17 strictly correlated electrons in a harmonic dot

In the continuous plane, 17 electrons have the angle-averaged density ρ of oscillator orbitals of unit length. By radial nodes and angular momentum, the occupations are 2 in (0, 0), 4 in (0, 1), 4 in (0, 2), 2 in (1, 0), 4 in (0, 3) and 1 in (1, 1). Pairs at distance d repel with w = 1/d. V is the least mean repulsion of any plan, a joint distribution of the 17 positions with density ρ.

Bounds on V and on integrals are rounded outwards (lower ones down, upper ones up), and percentages come from the printed numbers unless stated otherwise. The tangent's constant term is rounded down.

For a closed-form bound, project each position stereographically to a unit vector X in three dimensions, with r = 1.4 on the equator. Then 1/d = cc′/|X − X′| for c² = 2.8/(1.96 + r²). By its tangent in |X − X′|² near 1.45², 1/|X − X′| is at least 0.7064 + 0.328 X·X′. The pair sums are squares of Σc and ΣcX less self-terms, and a mean square is at least the squared mean. With ∫ρc ≥ 13.89, ∫ρc² ≤ 11.86 and |∫ρcX| ≥ 0.84, this gives V ≥ ½[0.7064(13.89² − 11.86) + 0.328(0.84² − 11.86)] ≥ 62.1.

Upper bounds. The mean number N(r) within r is 1, 2, … at r = 0.514, 0.743, 0.921, 1.07, 1.20, 1.31, 1.42, 1.52, 1.62, 1.71, 1.81, 1.92, 2.03, 2.16, 2.31, 2.54. Cut ρ into 1700 thin annuli of equal weight, deal them into 100 equally likely configurations, optimize each one's angles and rotate it at random. Placing electrons at N(r) = t, 1 + t, 2 + t, … for 0 < t < 1 gives V ≤ 73.603, the zigzag t, 2 − t, 2 + t, 4 − t, 4 + t, … gives 73.504, and annealing the deal gives 73.446 (8 s).

Lower bounds. Suppose w ≥ g = u(r) + u(r′) + Σ_{l≤L} K_l(r, r′) cos lθ at all radii and mutual angles θ, where each kernel K_l is positive semidefinite. Summed over all pairs and self-pairs, its term is a sum of squared multipole moments, which average at least those of ρ (zero for l > 0). So V ≥ 16∫ρu + ½∬ρρK₀ − ½Σ∫ρK_l(r, r). A semidefinite program finds g in 20 radial splines, and interval arithmetic checks it everywhere, lowering it slightly where needed. Gaps to the best plan are relative to its repulsion:
L | unknowns | V ≥ | gap | time | g at r = r′ = 1.6
0 | 210 | 48.237 | 34% | 5 s | 0.312
1 | 420 | 62.563 | 15% | 7 s | 0.441 + 0.193 cos θ
2 | 630 | 68.387 | 6.9% | 8 s | 0.517 + 0.304 cos θ + 0.099 cos 2θ
3 | 840 | 71.098 | 3.2% | 11 s | 0.571 + 0.392 cos θ + 0.172 cos 2θ + 0.063 cos 3θ
4 | 1050 | 72.391 | 1.4% | 11 s | 0.608 + 0.449 cos θ + 0.219 cos 2θ + 0.102 cos 3θ + 0.036 cos 4θ
6 | 1470 | 73.271 | 0.24% | 16 s | 0.655 + 0.527 cos θ + 0.284 cos 2θ + 0.155 cos 3θ + 0.081 cos 4θ + 0.037 cos 5θ + 0.012 cos 6θ
8 | 1890 | 73.384 | 0.084% | 23 s | 0.673 + 0.557 cos θ + 0.310 cos 2θ + 0.178 cos 3θ + 0.100 cos 4θ + 0.052 cos 5θ + 0.024 cos 6θ + 0.009 cos 7θ + 0.002 cos 8θ
12 | 2730 | 73.386 | 0.082% | 39 s | 0.673 + 0.557 cos θ + 0.310 cos 2θ + 0.178 cos 3θ + 0.100 cos 4θ + 0.052 cos 5θ + 0.024 cos 6θ + 0.009 cos 7θ + 0.002 cos 8θ
Terms of g under 0.0005 in size are left out.

So 73.386 ≤ V ≤ 73.446. What follows is uncertified. In the best plan, multipole fluctuations account for 2% of the unrounded gap (l = 0), 5% (l = 1), 6% (l = 2), 4% (l = 3), 5% (l = 4) and 3% (l = 6). The rest is any other l, w − g on the plan's pairs, and discretization.

The bound's derivative approximates the Kantorovich potential v = δV/δρ; a trap −v would balance the repulsion. The last three columns are averages over the best plan, for an electron at r and for the count within r:
r | N(r) | ρ | v − v(3) | r² × outward force | distance to nearest neighbour | count's variance
0.22 | 0.19 | 1.2 | 6.42 | 0.02 | 0.95 | 0.2
0.39 | 0.59 | 1.2 | 6.31 | 0.11 | 0.96 | 0.2
0.81 | 2.35 | 1.1 | 5.82 | 1.00 | 0.98 | 0.5
1.1 | 4.22 | 1.1 | 5.29 | 2.56 | 0.97 | 0.4
1.3 | 5.87 | 1.1 | 4.82 | 4.45 | 0.96 | 0.2
1.5 | 7.79 | 1.1 | 4.25 | 6.93 | 0.98 | 0.8
1.7 | 9.85 | 0.97 | 3.61 | 9.75 | 1.0 | 0.4
1.8 | 10.87 | 0.89 | 3.27 | 10.95 | 1.0 | 0.6
2 | 12.76 | 0.69 | 2.60 | 13.01 | 1.1 | 0.3
2.3 | 14.92 | 0.39 | 1.66 | 15.30 | 1.2 | 0.6
2.7 | 16.42 | 0.13 | 0.625 | 16.72 | 1.4 | 0.2
3 | 16.82 | 0.041 | 0 | 17.18 | 1.6 | 0.1

How closely the rounded series for g follow w at r = r′ = 1.6 (rounded and not yet lowered, they can slightly exceed it):
θ | w | L = 1 | L = 2 | L = 4 | L = 12
15° | 2.394 | 0.627 | 0.896 | 1.321 | 1.665
30° | 1.207 | 0.608 | 0.830 | 1.088 | 1.183
45° | 0.817 | 0.577 | 0.732 | 0.817 | 0.813
60° | 0.625 | 0.538 | 0.620 | 0.603 | 0.622
75° | 0.513 | 0.491 | 0.510 | 0.480 | 0.513
90° | 0.442 | 0.441 | 0.418 | 0.425 | 0.441
105° | 0.394 | 0.391 | 0.353 | 0.392 | 0.394
120° | 0.361 | 0.345 | 0.316 | 0.358 | 0.360
150° | 0.324 | 0.274 | 0.303 | 0.311 | 0.323
180° | 0.312 | 0.248 | 0.312 | 0.312 | 0.313

Each program's dual is a relaxed pair distribution. In any plan 17 + 2⟨Σ_{i<j} cos lθ⟩ is a mean square, but these distributions need to keep it nonnegative only for l ≤ L:
l | L = 1 | L = 2 | L = 4 | L = 12 | plan
1 | 0.2 | 0.1 | 0.3 | 0.1 | 0.1
2 | −248 | 1.2 | 0.9 | 1.5 | 1.7
3 | 64 | −237 | 0.6 | 1.2 | 0.5
4 | 267 | 75 | 7 | 1.1 | 2.0
5 | −57 | 42 | −188 | 9 | 8
6 | −210 | 238 | 94 | 13 | 6